Weighted cluster bounds for the Hubbard model on the diamond chain at n = 5/6

Spin-½ electrons move on an infinite one-dimensional lattice with sites A, B and C in each cell. Each cell's bonds, with the far end's cell offset in brackets, are A–B, A–C, B–A(1), C–A(1). Coordination numbers are 4 for A, and 2 for B and C.

  H = −Σ_bonds t T_ij + Σ_sites U d_i,

with T_ij = Σ_σ (c†_iσ c_jσ + h.c.), n_i = n_i↑ + n_i↓ and d_i = n_i↑ n_i↓. Here t = 1 and U = 3. There are n = 5/6 electrons per site, or 5/2 per cell, and e is the ground-state energy per site. How well do clusters of 2 to 8 sites, and stars, bound e from below?

Bounds are rounded outwards (lower ones down, upper ones up), and levels are rounded down unless marked “about”. Unless stated otherwise, gaps and percentages come from the printed numbers.

Single bonds. Sharing each site's terms equally among its bonds writes H − μ Σ n_i, with μ = −1.5, as a sum of two-site operators h.
  4 per cell (1 = A, 2 = B): h = −T_12 + 0.75 d_1 + 1.5 d_2 + 0.375 n_1 + 0.75 n_2. Its covalent and two ionic singlets form [[1.125, −√2, −√2], [−√2, 1.5, 0], [−√2, 0, 3]]. With N = 0 to 4 electrons the lowest levels are 0, 0.5625 − 0.0625√265 ≥ −0.4550, −0.4680, 2.8125 − 0.0625√337 ≥ 1.6651 and 4.5.
A cell has ⟨Σ n_i⟩ = 2.5, so e ≥ [4 × (−0.468) − 1.5 × 2.5]/3 = −1.8740.

Stars. Give each site its own terms, with μ = 0.8, and half of each of its bonds. Its neighbours then enter through a single orbital 2, with hopping ½√(Σt²).
  A: Σt² = 4 × 1², so h = −T_12 + 3 d_1 − 0.8 n_1, with lowest levels 0, −0.4 − 0.2√29 ≥ −1.4771, −2.2415, 0.3 − 0.1√221 ≥ −1.1867 and 1.4 for N = 0 to 4.
  B and C: Σt² = 2 × 1², so h = −√0.5 T_12 + 3 d_1 − 0.8 n_1, with lowest levels 0, −0.4 − 0.1√66 ≥ −1.2125, −1.7075, 0.3 − 0.3√19 ≥ −1.0077 and 1.4 for N = 0 to 4.
So e ≥ [−2.2415 + 2 × (−1.7075) + 0.8 × 2.5]/3 ≥ −1.2189.

Upper bounds come from trial states. Uncorrelated sites, filled at random so as to minimize just the on-site terms, have energy 0. A Hartree–Fock state in a tripled cell (local spins up to 0.35, a net spin of 0.14 per site, densities that differ by up to 0.43 on equivalent sites) gives e ≤ −0.7753. Matrix-product states of bond dimension 16, 40 and 100 give e ≤ −0.8294, −0.8394 and −0.8422. A gap is the distance from a lower bound to −0.8422, relative to the energy 0.8422 gained over the uncorrelated sites.

Anderson's clusters. Averaging a ground state over the lattice's symmetries keeps its energy and gives equivalent terms equal means. The equivalent sites are B ~ C. So if a cluster operator h has the same total coefficient, for each type of term, as one cell of H − μ Σ n_i, then 3e − 2.5μ = ⟨h⟩, which is at least the lowest level λ of h over all sectors of particle number and Sᶻ. Each bound has its own best μ, and a cluster's means refer to a mixture of the lowest states of h with the right density. The table gives the lower bound on e when each total is shared equally, and when the shares are optimized. Sites are named by position, so B1 is site B of cell 1.
row | sites | shape | bonds | largest sector | equal weights | optimized | gap | seconds
(a) | A0 B0 C0 | path | 2 | 9 | −1.4703 | −1.4703 | 75% | <0.1
(b) | A0 B0 A1 | path | 2 | 9 | −1.4462 | −1.4462 | 72% | <0.1
(c) | A0 B0 C0 A1 | 4-ring | 4 | 36 | −1.0084 | −1.0084 | 20% | <0.1
(d) | A0 B0 C0 A1 B1 | 4-ring, one dangling site | 5 | 100 | −1.0769 | −0.9923 | 18% | 0.2
(e) | A0 B0 C0 A1 B1 C1 | 4-ring, two dangling sites | 6 | 400 | −1.0258 | −0.9587 | 14% | 0.4
(f) | A0 B0 C0 A1 B1 C1 A2 | two 4-rings | 8 | 1225 | −0.9525 | −0.9095 | 8.0% | 1
(g) | A0 B0 C0 A1 B1 C1 A2 B2 | two 4-rings, one dangling site | 9 | 4900 | −0.9650 | −0.9058 | 7.6% | 5
With equal weights (d), (e) and (g) each lose to some smaller cluster. Optimized, (f) with 7 sites beats every equal-weight row.

Number the sites as listed, from 1. Row (d) has bonds 12 13 24 34 45. Its optimized weights, at μ = 0.65, round to
  h = −1.68(T_12 + T_13)/2 − 2.02(T_24 + T_34)/2 − 0.3 T_45 + 0.98 d_1 + 2.02 d_4 + 5.45(d_2 + d_3)/2 + 0.55 d_5 − 0.16 n_1 − 0.49 n_4 − 1.18(n_2 + n_3)/2 − 0.12 n_5.
With 0, 1, 2, … electrons the lowest levels are about 0.00, −2.35, −4.30, −4.55, −4.604, −4.602, −4.12, −3.18, −1.71, 1.47, 5.10. The proved minimum gives e ≥ [−4.6038 + 0.65 × 2.5]/3 ≥ −0.9930. A separate certificate, not shown, has less rounded coefficients, and its own minimum over all particle numbers gives −0.9923.

Row (e) has bonds 12 13 24 34 45 46. Its optimized weights, at μ = 0.68, round to
  h = −1.09(T_12 + T_13)/2 − 1.98(T_24 + T_34)/2 − 0.93(T_45 + T_46)/2 + 0.6 d_1 + 2.4 d_4 + 4.84(d_2 + d_3)/2 + 1.16(d_5 + d_6)/2 − 0.1 n_1 − 0.58 n_4 − 1.05(n_2 + n_3)/2 − 0.31(n_5 + n_6)/2.
The levels are about 0.00, −2.20, −3.92, −4.29, −4.576, −4.576, −4.576, −4.24, −3.60, −2.82, −1.41, 1.49, 4.92. The proved minimum gives e ≥ [−4.5762 + 0.68 × 2.5]/3 ≥ −0.9588. A separate certificate with less rounded coefficients gives −0.9587.

Row (g) has bonds 12 13 24 34 45 46 57 67 78. In its certificate, at μ = 0.61, h is the sum over rows of the coefficient times the average of the operators.
operators | equal share | mean at equal shares (uncertified) | optimized coefficient, rounded
T_ij, total −4:
  T_12, T_13 | 2/9 | 1.09 | −0.52
  T_24, T_34 | 2/9 | 0.68 | −1.25
  T_45, T_46 | 2/9 | 0.97 | −1.39
  T_57, T_67 | 2/9 | 0.73 | −0.75
  T_78 | 1/9 | 1.43 | −0.09
d_i on A, total 3:
  d_1 | 1/3 | 0.13 | 0.18
  d_4 | 1/3 | 0.15 | 2.28
  d_7 | 1/3 | 0.16 | 0.54
d_i on B and C, total 6:
  d_2, d_3 | 2/5 | 0.08 | 2.62
  d_5, d_6 | 2/5 | 0.03 | 3.25
  d_8 | 1/5 | 0.10 | 0.13
n_i on A, total −0.61:
  n_1 | 1/3 | 0.92 | −0.03
  n_4 | 1/3 | 0.89 | −0.44
  n_7 | 1/3 | 0.98 | −0.14
n_i on B and C, total −1.22:
  n_2, n_3 | 2/5 | 0.87 | −0.53
  n_5, n_6 | 2/5 | 0.61 | −0.67
  n_8 | 1/5 | 0.97 | −0.02
The levels are about 0.00, −1.76, −3.13, −3.70, −4.19, −4.240, −4.240, −4.243, −4.219, −4.08, −3.81, −3.15, −2.34, −1.16, 0.09, 2.43, 5.34. The proved minimum gives e ≥ [−4.2433 + 0.61 × 2.5]/3 = −0.9061. A separate certificate with less rounded coefficients gives −0.9058. Equal weights let ⟨T_78⟩ exceed ⟨T_24⟩ by 0.75, and the optimum brings both to about 0.86.

Reweighting (g) gains 0.0592, or 48% of its gap at equal weights. By the unrounded bounds of separate runs, reweighting only T_ij gives 48% of that gain, only n_i gives 6% and only d_i gives 6%. Reweighting all but T_ij gives 12%, all but n_i gives 70% and all but d_i gives 49%.

The gap 0.0636 of (g) splits among the terms of H by the difference of their uncertified means:
term | coefficient per site | mean in the bound | in the best trial state | part of the gap
T_ij | −4/3 | 0.86078 | 0.81357 | 0.063
d_i on A | 1 | 0.11088 | 0.11586 | 0.005
d_i on B and C | 2 | 0.06555 | 0.06331 | −0.004

Result: −0.9058 ≤ e ≤ −0.8422, a gap of 7.6%. The lower bound comes from the separate certificate for row (g). The best mean-field energy found, −0.7753, is too high by 0.0669 to 0.1305.